One electron on the bare nuclei of C₅H₆N₂O (SMILES O=CNc1ccc[nH]1)

The 14 nuclei of C₅H₆N₂O are fixed by this idealized Z-matrix, in bohr and degrees:
O1
C2 O1 2.3
N3 C2 2.6 O1 127
C4 N3 2.6 C2 122 O1 0
C5 C4 2.6 N3 129 C2 180
C6 C5 2.7 C4 107 N3 180
C7 C6 2.6 C5 107 C4 0
N8 C7 2.6 C6 108 C5 0
H9 C2 2.1 O1 122 N3 180
H10 N3 1.9 C2 119 O1 180
H11 C5 2.05 C4 126 N3 0
H12 C6 2.05 C5 127 C4 180
H13 C7 2.05 C6 132 C5 180
H14 N8 1.9 C4 124 N3 0
One nonrelativistic electron in ℝ³ has H = −½Δ − Σ Zᵢ/rᵢ in atomic units. We enclose the deepest levels of this ion, C₅H₆N₂O⁵⁷⁺.

Bounds are rounded outwards (lower ones down, upper ones up). Percentages come from the printed numbers.

Near a nucleus Z, the other 13 attract by Φ + U₁ + U₂ + …, where the multipole Uₗ has the angular mean square (Mₗrˡ)²/(2l+1), so M₁ is the field. Its 1s level should be near e = −Z²/2 − Φ. Distances are shown rounded, but all sums use them unrounded.
O1: Φ = 6/2.3 + 7/4.39 + 6/5.37 + 6/7.97 + 6/9.05 + 6/7.59 + 7/5.03 + 1/3.85 + 1/6.03 + 1/9.38 + 1/11.1 + 1/8.56 + 1/3.80 ≈ 9.920, so e ≈ −41.920. The fields, 1.1 from C2, 0.36 from N3, 0.28 from N8, 0.21 from C4 and 9 more, combine to M₁ = 1.98; M₂ = 0.541 and M₃ = 0.222.
C2: Φ = 8/2.3 + 7/2.6 + 6/4.55 + 6/7.03 + 6/8.73 + 6/7.92 + 7/5.36 + 1/2.1 + 1/3.89 + 1/8.02 + 1/10.8 + 1/9.33 + 1/4.90 ≈ 12.357, so e ≈ −30.357. The fields, 1.5 from O1, 1.0 from N3, 0.29 from C4, 0.24 from N8 and 9 more, combine to M₁ = 1.72; M₂ = 0.785 and M₃ = 0.397.
N3: Φ = 8/4.39 + 2×6/2.6 + 6/4.69 + 6/6.81 + 6/6.70 + 7/4.53 + 1/3.88 + 1/1.9 + 1/5.45 + 1/8.74 + 1/8.49 + 1/5.07 ≈ 12.435, so e ≈ −36.935. The fields, 0.89 from C2, 0.89 from C4, 0.42 from O1, 0.34 from N8 and 9 more, combine to M₁ = 1.46; M₂ = 0.604 and M₃ = 0.284.
C4: Φ = 8/5.37 + 6/4.55 + 7/2.6 + 6/2.6 + 6/4.26 + 6/4.22 + 7/2.57 + 1/6.30 + 1/3.89 + 1/4.15 + 1/6.25 + 1/6.14 + 1/3.96 ≈ 14.596, so e ≈ −32.596. The fields, 1.1 from N8, 1.0 from N3, 0.89 from C5, 0.34 from C7 and 9 more, combine to M₁ = 0.679; M₂ = 0.784 and M₃ = 0.323.
C5: Φ = 8/7.97 + 6/7.03 + 7/4.69 + 6/2.6 + 6/2.7 + 6/4.26 + 7/4.19 + 1/8.58 + 1/5.17 + 1/2.05 + 1/4.26 + 1/6.29 + 1/6.01 ≈ 12.314, so e ≈ −30.314. The fields, 0.89 from C4, 0.82 from C6, 0.40 from N8, 0.33 from C7 and 9 more, combine to M₁ = 1.82; M₂ = 0.539 and M₃ = 0.234.
C6: Φ = 8/9.05 + 6/8.73 + 7/6.81 + 6/4.26 + 6/2.7 + 6/2.6 + 7/4.21 + 1/10.6 + 1/7.69 + 1/4.26 + 1/2.05 + 1/4.25 + 1/6.05 ≈ 11.548, so e ≈ −29.548. The fields, 0.89 from C7, 0.82 from C5, 0.40 from N8, 0.33 from C4 and 9 more, combine to M₁ = 1.86; M₂ = 0.510 and M₃ = 0.224.
C7: Φ = 8/7.59 + 6/7.92 + 7/6.70 + 6/4.22 + 6/4.26 + 6/2.6 + 7/2.6 + 1/9.95 + 1/8.11 + 1/6.25 + 1/4.15 + 1/2.05 + 1/4.03 ≈ 12.047, so e ≈ −30.047. The fields, 1.0 from N8, 0.89 from C6, 0.34 from C4, 0.33 from C5 and 9 more, combine to M₁ = 1.92; M₂ = 0.556 and M₃ = 0.264.
N8: Φ = 8/5.03 + 6/5.36 + 7/4.53 + 6/2.57 + 6/4.19 + 6/4.21 + 6/2.6 + 1/7.43 + 1/6.22 + 1/6.17 + 1/6.19 + 1/4.04 + 1/1.9 ≈ 13.148, so e ≈ −37.648. The fields, 0.91 from C4, 0.89 from C7, 0.34 from C5, 0.34 from N3 and 9 more, combine to M₁ = 1.40; M₂ = 0.611 and M₃ = 0.252.

Cutting space into disjoint balls and their exterior, with Neumann conditions, lowers every level. For a nucleus alone in a ball of radius d, the slopes of hydrogen's regular s and p solutions at Zd give floors, in units of Z²: O (d = 0.7) has its first two levels above −0.503×64 and −0.181×64; N (d = 0.8) has its first two levels above −0.503×49 and −0.181×49; C (d = 0.8) has its first two levels above −0.509×36 and −0.193×36; H (d = 0.5) has no level under −3.056. In C4's ball the others attract by at most Σ Z/(distance − 0.8) ≈ 8/4.57 + 6/3.75 + 7/1.8 + 6/1.8 + 6/3.46 + 6/3.42 + 7/1.77 + 1/5.50 + 1/3.09 + 1/3.35 + 1/5.45 + 1/5.34 + 1/3.16, which rounds up to 19.6. The exterior's potential is harmonic, so it is lowest on some ball's surface. For each ball, here are that attraction, the floors under its first two levels, and the floor under the potential on its surface.
ball | others | first | second | surface
O1 | 12.2 | −44.4 | −23.8 | −23.7
C2 | 16.7 | −35.1 | −23.7 | −24.2
N3 | 16.3 | −41.0 | −25.2 | −25.1
C4 | 19.6 | −38.0 | −26.6 | −27.1
C5 | 16.0 | −34.4 | −23.0 | −23.5
C6 | 15.0 | −33.4 | −22.0 | −22.5
C7 | 15.8 | −34.2 | −22.8 | −23.3
N8 | 17.3 | −42.0 | −26.2 | −26.1
H14 (the worst H) | 16.8 | −19.9 | – | −18.8
So at most 8 levels lie under ρ = −27.1, set by C4's surface, and the ground energy is at least −44.4, against −1682 for the united atom.

With that count, Temple's lower bound lies about σ²/(−27.1 − e) under the energy of a trial function with variance σ². A plain 1s has σ² ≈ M₁²/Z² + 9M₂²/2Z⁴ + 45M₃²/Z⁶. The factor 1 + Σ Uₗ(1/(lZ²) + r/((l+1)Z)), over l ≤ L, cancels those multipoles and gains about 9M₁²/4Z⁴ + 15M₂²/2Z⁶ + 525M₃²/8Z⁸.
O1: σ² ≈ 1.98²/64 + 0.541²/910 + 0.222²/5825 ≈ 0.062, and with every remainder bounded it is at most 0.062, costing 0.062/14.8 = 0.0042. Polarizing gains 0.0022 + 8.4×10⁻⁶ + 1.9×10⁻⁷, and leaves σ² ≤ 0.00048, 4.9×10⁻⁵, 3.7×10⁻⁵ for L = 1, 2, 3.
C2: σ² ≈ 1.72²/36 + 0.785²/288 + 0.397²/1037 ≈ 0.084, and with every remainder bounded it is at most 0.085, costing 0.085/3.26 = 0.026. Polarizing gains 0.0051 + 9.9×10⁻⁵ + 6.2×10⁻⁶, and leaves σ² ≤ 0.0028, 0.00051, 0.00028 for L = 1, 2, 3.
N3: σ² ≈ 1.46²/49 + 0.604²/534 + 0.284²/2614 ≈ 0.044, and with every remainder bounded it is at most 0.045, costing 0.045/9.84 = 0.0046. Polarizing gains 0.0020 + 2.3×10⁻⁵ + 9.2×10⁻⁷, and leaves σ² ≤ 0.00082, 7.4×10⁻⁵, 3.6×10⁻⁵ for L = 1, 2, 3.
C4: σ² ≈ 0.679²/36 + 0.784²/288 + 0.323²/1037 ≈ 0.015, and with every remainder bounded it is at most 0.016, costing 0.016/5.50 = 0.0029. Polarizing gains 0.00080 + 9.9×10⁻⁵ + 4.1×10⁻⁶, and leaves σ² ≤ 0.0024, 0.00014, 2.5×10⁻⁵ for L = 1, 2, 3.
C5: σ² ≈ 1.82²/36 + 0.539²/288 + 0.234²/1037 ≈ 0.093, and with every remainder bounded it is at most 0.094, costing 0.094/3.21 = 0.029. Polarizing gains 0.0058 + 4.7×10⁻⁵ + 2.1×10⁻⁶, and leaves σ² ≤ 0.0018, 0.00036, 0.00029 for L = 1, 2, 3.
C6: σ² ≈ 1.86²/36 + 0.510²/288 + 0.224²/1037 ≈ 0.097, and with every remainder bounded it is at most 0.098, costing 0.098/2.45 = 0.040. Polarizing gains 0.0060 + 4.2×10⁻⁵ + 2.0×10⁻⁶, and leaves σ² ≤ 0.0017, 0.00037, 0.00031 for L = 1, 2, 3.
C7: σ² ≈ 1.92²/36 + 0.556²/288 + 0.264²/1037 ≈ 0.10, and with every remainder bounded it is at most 0.11, costing 0.11/2.95 = 0.037. Polarizing gains 0.0064 + 5.0×10⁻⁵ + 2.7×10⁻⁶, and leaves σ² ≤ 0.0020, 0.00045, 0.00036 for L = 1, 2, 3.
N8: σ² ≈ 1.40²/49 + 0.611²/534 + 0.252²/2614 ≈ 0.041, and with every remainder bounded it is at most 0.041, costing 0.041/10.5 = 0.0039. Polarizing gains 0.0018 + 2.4×10⁻⁵ + 7.2×10⁻⁷, and leaves σ² ≤ 0.00084, 6.1×10⁻⁵, 3.2×10⁻⁵ for L = 1, 2, 3.

Lehmann's method treats the 8 functions together: if (H−λ)(H−ρ) is negative on the span of m of them, m levels lie between λ and ρ. Terms between sites are bounded by Cauchy–Schwarz. This and Ritz's upper bounds take 1.6 s of interval arithmetic. The table has each level's enclosure without polarization, its widths before rounding as L grows, and the best enclosure.
level | near | L=0 | widths at L=1, 2, 3 | best | width/Φ
1 | O1 | [−41.9240, −41.9198] | 3×10⁻⁵, 3×10⁻⁶, 2×10⁻⁶ | [−41.921979, −41.921976] | 3×10⁻⁵%
2 | N8 | [−37.6524, −37.6484] | 8×10⁻⁵, 5×10⁻⁶, 3×10⁻⁶ | [−37.650326, −37.650322] | 3×10⁻⁵%
3 | N3 | [−36.9392, −36.9346] | 8×10⁻⁵, 7×10⁻⁶, 3×10⁻⁶ | [−36.936676, −36.936671] | 4×10⁻⁵%
4 | C4 | [−32.5984, −32.5955] | 0.0004, 3×10⁻⁵, 5×10⁻⁶ | [−32.596461, −32.596455] | 4×10⁻⁵%
5 | C2 | [−30.384, −30.357] | 0.0008, 0.0001, 8×10⁻⁵ | [−30.36253, −30.36244] | 0.0007%
6 | C5 | [−30.343, −30.313] | 0.0005, 0.0001, 8×10⁻⁵ | [−30.31963, −30.31954] | 0.0007%
7 | C7 | [−30.083, −30.046] | 0.0007, 0.0001, 0.0001 | [−30.0535, −30.0533] | 0.002%
8 | C6 | [−29.588, −29.547] | 0.0007, 0.0001, 0.0001 | [−29.5542, −29.5540] | 0.002%

The N levels spread over at least 0.713, from N8 up to N3. The C levels spread over at least 3.04, from C4 up to C6. To more digits C7's e is in [−30.0468767, −30.0468766], so level 7 lies between 0.00642 and 0.00663 below it. The balls' −44.4 was 5.9% too low.